Smearing bounds for an electron gas in two bands

Point charges Z fill space on a rigid background of charge density −3/(4πr_s³), with Coulomb forces, in Hartree units. We bound the ground-state energy per particle, ε, at r_s = 0.6, 3, 6 and 80.

Species | Fixed share | Z | Principal masses | Statistics
A | 0.1 | 1 | 1 | Fermi, twelve flavours
B | 0.9 | 1 | 4, 4, 80 | Fermi, two flavours

Bounds are rounded outwards (lower ones down, upper ones up), and each species' trial energy is rounded up. Gaps come from the printed numbers.

Following Lieb and Narnhofer, smear each charge over a radius R, with a share Q(y) of it within yR. By Newton's theorem that lowers the repulsion, and with the self-energies Z²α/R added the electrostatic energy is positive. Here α = (1 + ∫₀¹Q²/y² dy)/2. The background costs ZβR²/(2r_s³) more, with β = ∫₀¹y² dQ. The best R = r_s∛(Zα/β) bounds the potential energy by −cZ^(5/3)/r_s, where c = (3/2)∛(α²β).

(a) The density ∝ y(1 + 2y³)(1 − y²) has Q = (63/37)y⁴ − (42/37)y⁶ + (72/37)y⁷ − (56/37)y⁹, so Q²/y² = (3969/1369)y⁶ − (5292/1369)y⁸ + (9072/1369)y⁹ + (1764/1369)y¹⁰ − (13104/1369)y¹¹ + (5184/1369)y¹² + (4704/1369)y¹³ − (8064/1369)y¹⁴ + (3136/1369)y¹⁶. Then 2α = 1 + 567/1369 − 588/1369 + 4536/6845 + 1764/15059 − 1092/1369 + 5184/17797 + 336/1369 − 2688/6845 + 3136/23273 = 20726748/16640195, and β = 42/37 − 63/74 + 56/37 − 504/407 = 455/814. So ∛(α/β) = 1.037 and c ≤ 0.9012.

(b) The density ∝ y³(1 + 5y)(1 − y²) has Q = (84/101)y⁶ + (360/101)y⁷ − (63/101)y⁸ − (280/101)y⁹, so Q²/y² = (7056/10201)y¹⁰ + (60480/10201)y¹¹ + (119016/10201)y¹² − (92400/10201)y¹³ − (197631/10201)y¹⁴ + (35280/10201)y¹⁵ + (78400/10201)y¹⁶. Then 2α = 1 + 7056/112211 + 5040/10201 + 119016/132613 − 6600/10201 − 65877/51005 + 2205/10201 + 78400/173417 = 146818983/123993155, and β = 63/101 + 280/101 − 252/505 − 2520/1111 = 3493/5555. So ∛(α/β) = 0.9801 and c ≤ 0.9061.

(c) The density ∝ (1 + 5y)(1 − y)/y has Q = (6/7)y² + (16/7)y³ − (15/7)y⁴, so Q²/y² = (36/49)y² + (192/49)y³ + (76/49)y⁴ − (480/49)y⁵ + (225/49)y⁶. Then 2α = 1 + 12/49 + 48/49 + 76/245 − 80/49 + 225/343 = 2672/1715, and β = 3/7 + 48/35 − 10/7 = 13/35. So ∛(α/β) = 1.280 and c ≤ 0.9129.

The uniform ball has α = β = 3/5 and c = 9/10, the best of these. Ideal Fermi seas, with the masses' geometric mean, bound the kinetic energy by (0.1 × 0.072096 + 0.9 × 0.094864)/r_s² = 0.092587/r_s². From above, fermions take the best of a Fermi sea, a polarized one and a polarized determinant of Gaussians on a bcc lattice. The species are either mixed but independent, or apart in neutral domains, and the table has each one's energy per particle.

r_s | 0.6 | 3 | 6 | 80
ε ≥, (a) | −1.245 | −0.2902 | −0.1477 | −0.01126
ε ≥, (b) | −1.253 | −0.2918 | −0.1485 | −0.01132
ε ≥, (c) | −1.265 | −0.2941 | −0.1496 | −0.01140
ε ≥, uniform balls | −1.243 | −0.2898 | −0.1475 | −0.01124
A mixed | 0.006 (sea) | −0.0473 (polarized) | −0.0371 (crystal) | −0.00453 (crystal)
B mixed | −0.359 (polarized) | −0.1754 (crystal) | −0.1040 (crystal) | −0.00999 (crystal)
ε ≤, mixed | −0.322 | −0.1625 | −0.0973 | −0.00944
A apart | 0.510 (sea) | −0.0468 (sea) | −0.0474 (polarized) | −0.00909 (crystal)
B apart | −0.357 (polarized) | −0.1798 (crystal) | −0.1071 (crystal) | −0.01033 (crystal)
ε ≤, apart | −0.270 | −0.1665 | −0.1011 | −0.01020
best gap/(0.9/r_s) | 61% | 41% | 31% | 9.2%